Effective mass along ∇x from the ground state's density, in a hexagonal lattice with plane group p6mm

In the infinite continuum, H = −∇² + (∇²√ρ)/√ρ has ground state √ρ, where

ρ = 1 + 0.2 C₁ − 0.2 C₂
C₁ = cos x + cos y + cos(x − y)
C₂ = cos 3x + cos 3y + cos(3x − 3y)

The coordinates are the phases of the reciprocal basis vectors, in which ∇² = ∂x² + ∂x∂y + ∂y². For small k along ∇x the lowest band is φ|k|². Bound φ = m/m*, which is also a mean-field condensate's superfluid fraction at this density.

Bounds are rounded outwards (lower ones down, upper ones up). Percentages come from the printed numbers.

For periodic u, the state √ρ exp(iκ(x + u)) has energy κ²J, where J = ⟨ρ|∇(x + u)|²⟩ is a mean over the cell. The best u is exact to order κ², so φ = min J. Subdividing the cell proves 0.09 ≤ ρ ≤ 1.68, so φ ≥ 0.09. By Cauchy–Schwarz, any conserved current also gives a lower bound. A uniform one gives φ ≥ 1/⟨1/ρ⟩ ≥ 0.82. At fixed x, ρ averages to 1 + 0.2 cos x − 0.2 cos 3x, so the best u(x) gives the harmonic mean of that, φ ≤ 0.959.

Any u has a residual r = ∇·ρ∇(x + u), and correcting it would lower J by exactly ⟨r (−∇·ρ∇)⁻¹ r⟩. Replacing ρ there by its extremes puts the minimum between J − R/0.09 and J − R/1.68, where R = ⟨r (−∇²)⁻¹ r⟩. These 18 waves are needed, with −∇²f = tf:

wave | t | mean square
f₁ = sin x | 1 | 1/2
f₂ = sin y + sin(x − y) | 1 | 1
f₃ = sin 3x | 9 | 1/2
f₄ = sin 3y + sin(3x − 3y) | 9 | 1
f₅ = sin(2x − y) + sin(x + y) | 3 | 1
f₆ = sin 2x | 4 | 1/2
f₇ = sin 2y + sin(2x − 2y) | 4 | 1
f₈ = sin(3x − y) + sin(2x + y) | 7 | 1
f₉ = sin(3x − 2y) + sin(x + 2y) | 7 | 1
f₁₀ = sin(2x − 3y) − sin(x − 3y) | 7 | 1
f₁₁ = sin(4x − y) + sin(3x + y) | 13 | 1
f₁₂ = sin(4x − 3y) + sin(x + 3y) | 13 | 1
f₁₃ = sin(3x − 4y) − sin(x − 4y) | 13 | 1
f₁₄ = sin 4x | 16 | 1/2
f₁₅ = sin 4y + sin(4x − 4y) | 16 | 1
f₁₆ = sin(6x − 3y) + sin(3x + 3y) | 27 | 1
f₁₇ = sin 6x | 36 | 1/2
f₁₈ = sin 6y + sin(6x − 6y) | 36 | 1

∇x·∇C₁ = −f₁ − 0.5 f₂ and ∇x·∇C₂ = −3 f₃ − 1.5 f₄. So u = 0 has r = −0.2 f₁ − 0.1 f₂ + 0.6 f₃ + 0.3 f₄ and R = 0.2²×(1/2)/1 + 0.1²×1/1 + 0.6²×(1/2)/9 + 0.3²×1/9 ≈ 0.06000, giving 0.333 ≤ φ ≤ 0.965, which gains nothing from below. Next vary u in f₁, f₂, f₃ and f₄.

−∇·(C₁∇f₁) = (1/4) f₂ + (3/4) f₅ + f₆
−∇·(C₂∇f₁) = f₆ + (1/4) f₁₀ + (5/4) f₁₂ + 2 f₁₄
−∇·(C₁∇f₂) = (1/2) f₁ − (1/4) f₂ + (3/4) f₅ + f₇
−∇·(C₂∇f₂) = f₇ + (1/4) f₈ − (1/4) f₉ + (5/4) f₁₁ − (5/4) f₁₃ + 2 f₁₅
−∇·(C₁∇f₃) = 3 f₆ + (15/4) f₈ + (21/4) f₁₁ + 6 f₁₄
−∇·(C₂∇f₃) = (9/4) f₄ + (27/4) f₁₆ + 9 f₁₇
−∇·(C₁∇f₄) = 3 f₇ + (15/4) f₉ + (15/4) f₁₀ + (21/4) f₁₂ + (21/4) f₁₃ + 6 f₁₅
−∇·(C₂∇f₄) = (9/2) f₃ − (9/4) f₄ + (27/4) f₁₆ + 9 f₁₈

With coefficients c₁, c₂, c₃ and c₄, J = 1 + 0.2 c₁ + 0.2 c₂ − 0.6 c₃ − 0.6 c₄ + 0.5 c₁² + 0.1 c₁c₂ + 0.95 c₂² + 4.5 c₃² − 0.9 c₃c₄ + 9.45 c₄². Near its minimum, u = −0.19 f₁ − 0.1 f₂ + 0.07 f₃ + 0.04 f₄ has J ≈ 0.9401 and
r = 0.0045 f₂ + 0.006 f₃ − 0.0465 f₄ + 0.0435 f₅ − 0.042 f₆ − 0.024 f₇ − 0.0575 f₈ − 0.025 f₉ − 0.0395 f₁₀ − 0.0985 f₁₁ − 0.0895 f₁₂ − 0.017 f₁₃ − 0.16 f₁₄ − 0.088 f₁₅ + 0.1485 f₁₆ + 0.126 f₁₇ + 0.072 f₁₈.
Then R ≈ 0.00589 (its largest parts being 14% from f₁₆, 14% from f₁₄ and 13% from f₁₁), so 0.874 ≤ φ ≤ 0.937. The best u has the symmetry of ∇x·∇ρ, and all such waves up to a cutoff give:

symmetrized waves in u | J ≤ | φ ≥ | φ ≤ | width/(1 − φ) | time
10 with t ≤ 9 | 0.938 | 0.896 | 0.936 | 59% | 1 ms
22 with t ≤ 21 | 0.936 | 0.918 | 0.935 | 25% | 1 ms
51 with t ≤ 52 | 0.9330 | 0.9310 | 0.9329 | 2.8% | 1 ms
115 with t ≤ 124 | 0.93260 | 0.93246 | 0.93259 | 0.19% | 3 ms
254 with t ≤ 273 | 0.9325652 | 0.9325585 | 0.9325648 | 0.0093% | 4 ms
420 with t ≤ 457 | 0.93256376 | 0.93256329 | 0.93256373 | 0.00065% | 9 ms

So 1.07231277 ≤ m*/m ≤ 1.07231328. Second order in ρ − 1 gives 1 − 0.06000, which is provably too high, by about 11% of 1 − φ.

Changing the modulation gives:

ρ | second order | certified φ
1 + 0.1 C₁ − 0.1 C₂ | 0.9850 | [0.9846, 0.9847]
1 − 0.2 C₂ | 0.9700 | [0.9670, 0.9671]
1 + 0.2 C₁ | 0.9700 | [0.9706, 0.9707]